A one-dimensional cluster A₂B₂ with contact forces

The real line holds two bosons A of mass 1 and two bosons B of mass 4. H = Σpᵢ²/2mᵢ + Σgᵢⱼδ(xᵢ − xⱼ) over six pairs (ħ = 1), where g(AA) = 1, g(AB) = −2 and g(BB) = 1. Is A₂B₂ stable, and where is the bottom E of its spectrum?

Decimal bounds, including those on the margin of stability, are rounded outwards (lower ones down, upper ones up). Percentages come from the printed bounds.

A pair of reduced mass μ has the cusp exp(−κ|x|), with κ = −μg: κ(AA) = −1 × 1/2 = −1/2, κ(AB) = 2 × 4/5 = 8/5 and κ(BB) = −1 × 2 = −2. So AB is bound at −½ × 8/5 × 2 = −8/5.

Hall–Post: the internal kinetic energy is the sum of the pairs' relative ones with weights (mᵢ + mⱼ)/10, and each weight divides that pair's energy. Dropping the AA and BB repulsion leaves E ≥ −4 × (8/5)/(1/2) = −64/5 = −12.8000.

Barta: E is at least the least Hψ/ψ of any positive ψ. The product ψ of the six cusps cancels every δ, and decays in each gap at the rate a = Σκ of the pairs spanning it. With vᵢ = −∂ᵢ ln ψ/mᵢ, the four orderings up to reflection have
ordering | a | v | Hψ/ψ = −Σ½mv² | probability
AABB | 27/10, 32/5, 6/5 | −27/10, −37/10, 13/10, 3/10 | −729/200 − 1369/200 − 169/50 − 9/50 = −281/20 | 63/1415
ABAB | 27/10, 7/10, 6/5 | −27/10, 1/2, −1/2, 3/10 | −729/200 − 1/2 − 1/8 − 9/50 = −89/20 | 576/1415
ABBA | 27/10, 7/10, 27/10 | −27/10, 1/2, −1/2, 27/10 | −729/200 − 1/2 − 1/2 − 729/200 = −829/100 | 128/1415
BAAB | 6/5, 7/10, 6/5 | −3/10, 1/2, −1/2, 3/10 | −9/50 − 1/8 − 1/8 − 9/50 = −61/100 | 648/1415
The least value, in AABB, proves E ≥ −281/20 = −14.0500. The probabilities go as 1/Πa, halved for ABBA and BAAB with no separate mirror image, and averaging gives E ≤ −19619/5660 ≤ −3.4662.

The v need not be a gradient. Squaring ∂ᵢ + mᵢvᵢ proves E ≥ −max Σ½mv² whenever the separation speeds of two neighbours, before and after their exchange, add up to at least −2g: −2 for AA, 4 for AB and −2 for BB. The optimum rounds to this, with v reversed and negated in mirror images.
ordering | v | Σ½mv²
AABB | −1.56, −2.56, 1.01, 0.01 | 6.534
ABAB | −2.7, −0.45, −0.02, 1.12 | 6.559
ABBA | −2.36, 0.5, −0.5, 2.36 | 6.5696
BAAB | −1.25, 0.5, −0.5, 1.25 | 6.5
In AABB, for instance, AA has 2 × (−1) = −2, AB has 3.57 + 0.43 = 4 with ABAB and BB has 2 × (−1) = −2. Hence E ≥ −6.5696.

For an upper bound, let the rate in a gap depend freely on the two groups that it separates: a = 2.5 for A–AB₂, 3 for B–A₂B, 5.6 for A₂–B₂ and 2.6 for AB–AB.
ordering | probability, rounded to sum to 1 | v | Σ½mv² | contacts Σga
AABB | 0.1871 | −2.5, −3.1, 0.65, 0.75 | 9.900 | 2.5 − 11.2 + 3 = −5.7
ABAB | 0.4031 | −2.5, −0.025, −0.4, 0.75 | 4.331 | −5 − 5.2 − 6 = −16.2
ABBA | 0.2418 | −2.5, −0.025, 0.025, 2.5 | 6.253 | −5 + 2.6 − 5 = −7.4
BAAB | 0.1680 | −0.75, 0.4, −0.4, 0.75 | 2.410 | −6 + 2.6 − 6 = −9.4
The unrounded entries give E ≤ −5.4494, and sums of 3, 8 and 24 such functions, with identical particles told apart and then symmetrized, give −5.5909, −5.7055 and −5.7301 (1.5 s).

Against E ≤ −5.7301, relative gaps are 123% for Hall–Post, 145% for Barta and 14% for the unrounded v, whose bound is −6.5490 (10 ms). Dropping the AA repulsion lowers that to −7.598. Dropping the BB repulsion lowers that to −7.389. Uncertified, the optimum's multipliers (and the trial state) give probability 0.302 (0.406) to ABAB, 0.288 (0.236) to ABBA and 0.328 (0.226) to AABB, the trial state's three likeliest orderings, while ⟨δ⟩ is 0.88 (0.91) for AA, 1.76 (1.67) for AB and 0.12 (0.99) for BB.

The same bound on the fragments gives thresholds of at least −3.6942 for A + AB₂, −16/5 for AB + AB, at least −2.6142 for B + A₂B and 0 for A₂ + B₂. So A₂B₂ is stable, by at least 2.0359, or about 36% of |E|.